Symmetry sectors of the Hubbard model on a triangle

The bonds ⟨ij⟩ are 1–2, 1–3, 2–3. N electrons hop with amplitude −t, and a doubly occupied site costs U. Enclose the lowest eigenvalue E₀, and find its symmetry, for
  (a) N = 4; t = 1; U = 3
  (b) N = 4; t = −1; U = 6
  (c) N = 4; t = 1; U = 8

The distance from E₀ to the levels of any other sector is rounded down.

(a) Label an empty site 0 and a full one 2, and order the creation operators by site, ↑ before ↓. A symmetry relabels them, and reordering gives a sign. Take Sᶻ = 0, which every multiplet has. Split the 9 states by their signs under the site swap (1 2) and ↑ ↔ ↓. In a sector, the amplitudes of a few configurations fix the rest, and each row below gives Hψ at one of them.

Sector (+ +), on 220, 2↑↓, 202, ↑↓2: [[6, −4, 0, 0], [−1, 4, −1, 1], [0, −2, 6, −2], [0, 2, −2, 3]]. Its characteristic polynomial is x⁴ − 19x³ + 120x² − 286x + 220 = (x² − 8x + 10)(x² − 11x + 22). The factor x² − 8x + 10 first vanishes at 4 − √6 ≈ 1.55 and x² − 11x + 22 first vanishes at 11/2 − √33/2 ≈ 2.63. The lowest root is 4 − √6 ≈ 1.5505.

Sector (+ −), on 2↑↓: one level, 4.

Sector (− +), on 2↑↓, 202: [[2, −1], [−2, 6]]. Its polynomial is x² − 8x + 10. The lowest root is 4 − √6 ≈ 1.5505.

Sector (− −), on 2↑↓, ↑↓2: [[2, −1], [−2, 3]]. Its polynomial is x² − 5x + 4 = (x − 4)(x − 1). The lowest root is 1.

So E₀ = 1, in sector (− −). Every level of the other sectors is at least 0.55 higher. Under ↑ ↔ ↓, total spin S has the sign (−1)^(N/2 − S), and only S = 0 and 1 occur. The spin is 1.

(b) Split the 9 states by their signs under the site swap (1 2) and ↑ ↔ ↓.

Sector (+ +), on 220, 2↑↓, 202, ↑↓2: [[12, 4, 0, 0], [1, 5, 1, −1], [0, 2, 12, 2], [0, −2, 2, 6]]. Its polynomial is x⁴ − 35x³ + 426x² − 2072x + 3280 = (x² − 16x + 40)(x² − 19x + 82). The factor x² − 16x + 40 first vanishes at 8 − 2√6 ≈ 3.10 and x² − 19x + 82 first vanishes at 19/2 − √33/2 ≈ 6.63. The lowest root is 8 − 2√6 ≈ 3.1010.

Sector (+ −), on 2↑↓: one level, 5.

Sector (− +), on 2↑↓, 202: [[7, 1], [2, 12]]. Each diagonal entry, less the sizes of the rest of its row, gives the start of a Gershgorin disc: 6, 10. So no level is below 6.

Sector (− −), on 2↑↓, ↑↓2: [[7, 1], [2, 6]]. Gershgorin's discs start at 6, 4. So no level is below 4.

So E₀ = 8 − 2√6 ≈ 3.1010, in sector (+ +). Every level of the other sectors is at least 0.89 higher. The spin is 0.

(c) Split the 9 states by their signs under the site swap (1 2) and ↑ ↔ ↓.

Sector (+ +), on 220, 2↑↓, 202, ↑↓2: [[16, −4, 0, 0], [−1, 9, −1, 1], [0, −2, 16, −2], [0, 2, −2, 8]]. Its polynomial is x⁴ − 49x³ + 860x² − 6356x + 16720 = (x² − 23x + 110)(x² − 26x + 152). The factor x² − 23x + 110 first vanishes at 23/2 − √89/2 ≈ 6.78 and x² − 26x + 152 first vanishes at 13 − √17 ≈ 8.88. The lowest root is 23/2 − √89/2 ≈ 6.7830.

Sector (+ −), on 2↑↓: one level, 9.

Sector (− +), on 2↑↓, 202: [[7, −1], [−2, 16]]. Its polynomial is x² − 23x + 110. The lowest root is 23/2 − √89/2 ≈ 6.7830.

Sector (− −), on 2↑↓, ↑↓2: [[7, −1], [−2, 8]]. Its polynomial is x² − 15x + 54 = (x − 9)(x − 6). The lowest root is 6.

So E₀ = 6, in sector (− −). Every level of the other sectors is at least 0.78 higher. The spin is 1.